Energy bounds for the spin-1 Heisenberg–Ising chain with bronze-mean bonds

An infinite chain has spins Sₙ of length 1 (ħ = 1). A bond of type A adds Sₙ·Sₙ₊₁ to H, and one of type B adds 0.5 SᶻₙSᶻₙ₊₁. The letters are those of the infinite word that A → AAAB, B → A generates. Bound the ground-state energy per site, e.

Bounds are rounded outwards (lower ones down, upper ones up). Gaps come from the printed bounds.

The word begins AAABAAABAAABAAAABAAABAAA. The letter counts transform by [[3, 1], [1, 0]], with leading eigenvalue (3 + √13)/2, so A and B have frequencies (1 + √13)/6 and (5 − √13)/6. Counting longer words in the substituted ones gives theirs likewise. Share each term equally among the windows of three spins that hold it. H is the sum of the windows' operators, so e is at least the mean of their lowest levels.

bonds | frequency | operator | lowest level
AA | (−2 + √13)/3 | 0.5 S₁·S₂ + 0.5 S₂·S₃ | −1.5
AB | (5 − √13)/6 | 0.5 S₁·S₂ + 0.25 Sᶻ₂Sᶻ₃ | −1.0743
BA | (5 − √13)/6 | 0.25 Sᶻ₁Sᶻ₂ + 0.5 S₂·S₃ | −1.0743

So e ≥ −1.3022.

On four spins equal shares give −1.3095. Shares may depend on the word, if they still add up along the chain. These optimized and rounded ones do better:

bonds | frequency | operator | lowest level
AAA | (−3 + √13)/2 | 0.3 S₁·S₂ + 0.4 S₂·S₃ + 0.3 S₃·S₄ | −1.51698
AAB | (5 − √13)/6 | 0.3 S₁·S₂ + 0.7 S₂·S₃ + 0.25 Sᶻ₃Sᶻ₄ | −1.72564
ABA | (5 − √13)/6 | 0 | 0
BAA | (5 − √13)/6 | 0.25 Sᶻ₁Sᶻ₂ + 0.7 S₂·S₃ + 0.3 S₃·S₄ | −1.72564

So e ≥ −1.2615.

On five spins equal shares give −1.2591. These optimized and rounded ones do better:

bonds | frequency | operator | lowest level
AAAA | (−7 + 2√13)/3 | 0.25 S₁·S₂ + 0.25 S₂·S₃ + 0.25 S₃·S₄ + 0.25 S₄·S₅ | −1.4576
AAAB | (5 − √13)/6 | 0.25 S₁·S₂ + 0.5 S₂·S₃ + 0.75 S₃·S₄ + 0.25 Sᶻ₄Sᶻ₅ | −2.4211
AABA | (5 − √13)/6 | 0 | 0
ABAA | (5 − √13)/6 | 0 | 0
BAAA | (5 − √13)/6 | 0.25 Sᶻ₁Sᶻ₂ + 0.75 S₂·S₃ + 0.5 S₃·S₄ + 0.25 S₄·S₅ | −2.4211

So e ≥ −1.2280.

From above, cut the chain into blocks in symmetrized ground states, so that cut bonds average to zero. For example, open blocks have ground energies −2.000 for A, −0.500 for B, −4.646 for AAA, −3.398 for AAB and −4.055 for ABA. Optimized cuts give e ≤ −0.929 for blocks of up to 2 spins, −1.104 for 4, −1.163 for 6, −1.168 for 8 and −1.175 for 10. With up to six, the main blocks are AAA (65% of the spins) and AAAA (35%). After 6 substitutions A and B become blocks of 1549 and 469 spins that tile the chain with the frequencies of A and B. On them, matrix-product states of bond dimension 16 have energies of at most −1851.31 and −560.68, so the mean energy over the mean length gives e ≤ −1.195.

In the optimized lower bounds below, each window may pass to the next any operator on their common spins, which can beat the shares printed above. A gap is the distance to −1.195, as a fraction of |e| ≈ 1.195.

spins | words | equal shares | gap | optimized | gap | time
3 | 3 | −1.3022 | 9.0% | −1.293 | 8.2% | 0.2 s
4 | 4 | −1.3095 | 9.6% | −1.242 | 3.9% | 0.7 s
5 | 5 | −1.2591 | 5.4% | −1.214 | 1.6% | 6 s

Hence −1.214 ≤ e ≤ −1.195. The lower bound comes from the optimized windows of five spins in this table, by a separate certificate that is not printed.